Positive kernels for the spin-1 chain with Ising couplings 1/r², short-range XX bonds and single-ion anisotropy

Each site n ∈ ℤ has a spin Sₙ of length 1 (ħ = 1), and

H = Σₙ Σᵣ J(r) SᶻₙSᶻₙ₊ᵣ + Σₙ [0.25 (SˣₙSˣₙ₊₁ + SʸₙSʸₙ₊₁) + 0.5 (Sᶻₙ)²],

with J(r) = 1/r² for every r ≥ 1. Bound the ground-state energy per site, e, with no cut-off on the range.

Bounds are rounded outwards (lower ones down, upper ones up), and each term of a lower bound is rounded down. Gaps and percentages come from the printed numbers.

For a block of ℓ adjacent spins with total spin T, let Q(ℓ) = (Tᶻ)² ≥ 0. Summed over positions, it holds each pair at distance r < ℓ with weight 2(ℓ − r), and each (Sᶻₙ)² with weight ℓ. Since J = 1, 1/4, 1/9, 1/16, 1/25, 1/36, … is convex, the numbers a(ℓ) = [J(ℓ − 1) − 2J(ℓ) + J(ℓ + 1)]/2 are positive: a(4) = 47/3600, a(5) = 37/7200, a(6) ≈ 0.00243, a(7) ≈ 0.00129, …. Per site, the sum of a(ℓ)Q(ℓ) over ℓ ≥ 4 is ½G(0) (Sᶻₙ)² + Σᵣ G(r) SᶻₙSᶻₙ₊ᵣ, where G equals J for r ≥ 3 and continues inwards along a straight line, G(2) = 23/144, G(1) = 5/24 and G(0) = 37/144. G is called a positive kernel because this operator is nonnegative.

Taking that operator out of H leaves J − G = 19/24 at r = 1 and 13/144 at r = 2, the short-range terms, and the self-energy −(37/288) (Sᶻₙ)². This is the sum of the translates of

K = (19/48) (Sᶻ₁Sᶻ₂ + Sᶻ₂Sᶻ₃) + (13/144) Sᶻ₁Sᶻ₃ + (1/8) (Sˣ₁Sˣ₂ + Sʸ₁Sʸ₂ + Sˣ₂Sˣ₃ + Sʸ₂Sʸ₃) + (107/864) [(Sᶻ₁)² + (Sᶻ₂)² + (Sᶻ₃)²],

and so at least K's lowest level per site. The sectors of K begin at −0.374 for total Sᶻ = 0 (7 states), −0.4006 for ±1 (6), 0.257 for ±2 (3) and 361/288 ≈ 1.253 for ±3 (1). So e ≥ −0.4006.

A matrix-product state of bond dimension 24, with blocks of over 49 spins bounded piecewise by Cauchy–Schwarz, gives e ≤ −0.3726. It has ⟨Q(4)⟩ = 0.09, ⟨Q(5)⟩ = 0.91, ⟨Q(6)⟩ = 0.09, ⟨Q(7)⟩ = 0.91 and ⟨Q(12)⟩ = 0.09. Its Σ a(ℓ)⟨Q(ℓ)⟩ over 4 ≤ ℓ ≤ 49 is 0.0083, which is 30% of the gap from −0.3726 down to −0.4006.

Using only blocks with ℓ ≥ 6 gives G(0), …, G(4) ≈ 0.1011, 0.0889, 0.0767, 0.0644, 0.0522, so J − G ≈ 0.9111, 0.1733, 0.0467, 0.0103. Sharing each remaining term unevenly among its copies on five spins gives

K = 0.17 Sᶻ₁Sᶻ₂ + 0.28555 Sᶻ₂Sᶻ₃ + 0.28555 Sᶻ₃Sᶻ₄ + 0.17 Sᶻ₄Sᶻ₅ + 0.08 Sᶻ₁Sᶻ₃ + 0.0133 Sᶻ₂Sᶻ₄ + 0.08 Sᶻ₃Sᶻ₅ + 0.02335 Sᶻ₁Sᶻ₄ + 0.02335 Sᶻ₂Sᶻ₅ + 0.0103 Sᶻ₁Sᶻ₅ + 0.05 (Sˣ₁Sˣ₂ + Sʸ₁Sʸ₂) + 0.075 (Sˣ₂Sˣ₃ + Sʸ₂Sʸ₃) + 0.075 (Sˣ₃Sˣ₄ + Sʸ₃Sʸ₄) + 0.05 (Sˣ₄Sˣ₅ + Sʸ₄Sʸ₅) + 0.08 (Sᶻ₁)² + 0.08 (Sᶻ₂)² + 0.1294 (Sᶻ₃)² + 0.08 (Sᶻ₄)² + 0.08 (Sᶻ₅)².

The lowest sectors of K begin at −0.376 for total Sᶻ = 0, −0.3786 for ±1, −0.136 for ±2 and 0.091 for ±3. So e ≥ −0.3786 − 0.0002 (rounding of the couplings) = −0.3788.

Below, couplings that fit in a cluster are bounded by minimizing over density matrices with equal left and right marginals. The longer ones are each set to their least value, −J(r), or absorbed in a kernel that equals J at those distances. It is the straight line, or an optimized one that may hold any squares of weighted sums of 25 adjacent spins. A gap is the distance to −0.3726 as a fraction of that bound's depth below the infinite-temperature energy of 1/3.

spins | ΣJ beyond the cluster | bond by bond | gap | straight line | gap | optimized | gap | its time
3 | 0.39 | −0.760 | 55% | −0.397 | 3.5% | −0.391 | 2.6% | 0.1 s
4 | 0.28 | −0.707 | 47% | −0.397 | 3.5% | −0.390 | 2.5% | 0.1 s
5 | 0.22 | −0.579 | 29% | −0.3781 | 0.78% | −0.3760 | 0.48% | 0.4 s

Altogether −0.3760 ≤ e ≤ −0.3726. The lower bound comes from the table's optimized entry for five spins, by a separate certificate that is not printed. On five spins the optimized kernel leaves a gap of 0.0034, 61 times smaller than the 0.2064 from bounding far bonds one by one. The kernels there, and the uncertified means of SᶻₙSᶻₙ₊ᵣ, are:

r | J | straight-line G | optimized G | mean with the optimized G | in the trial state
0 | – | 0.101 | 0.087 | – | –
1 | 1.0 | 0.089 | 0.081 | −0.844 | −0.874
2 | 0.25 | 0.077 | 0.072 | 0.790 | 0.828
3 | 0.11 | 0.064 | 0.062 | −0.789 | −0.825
4 | 0.063 | 0.052 | 0.051 | 0.809 | 0.823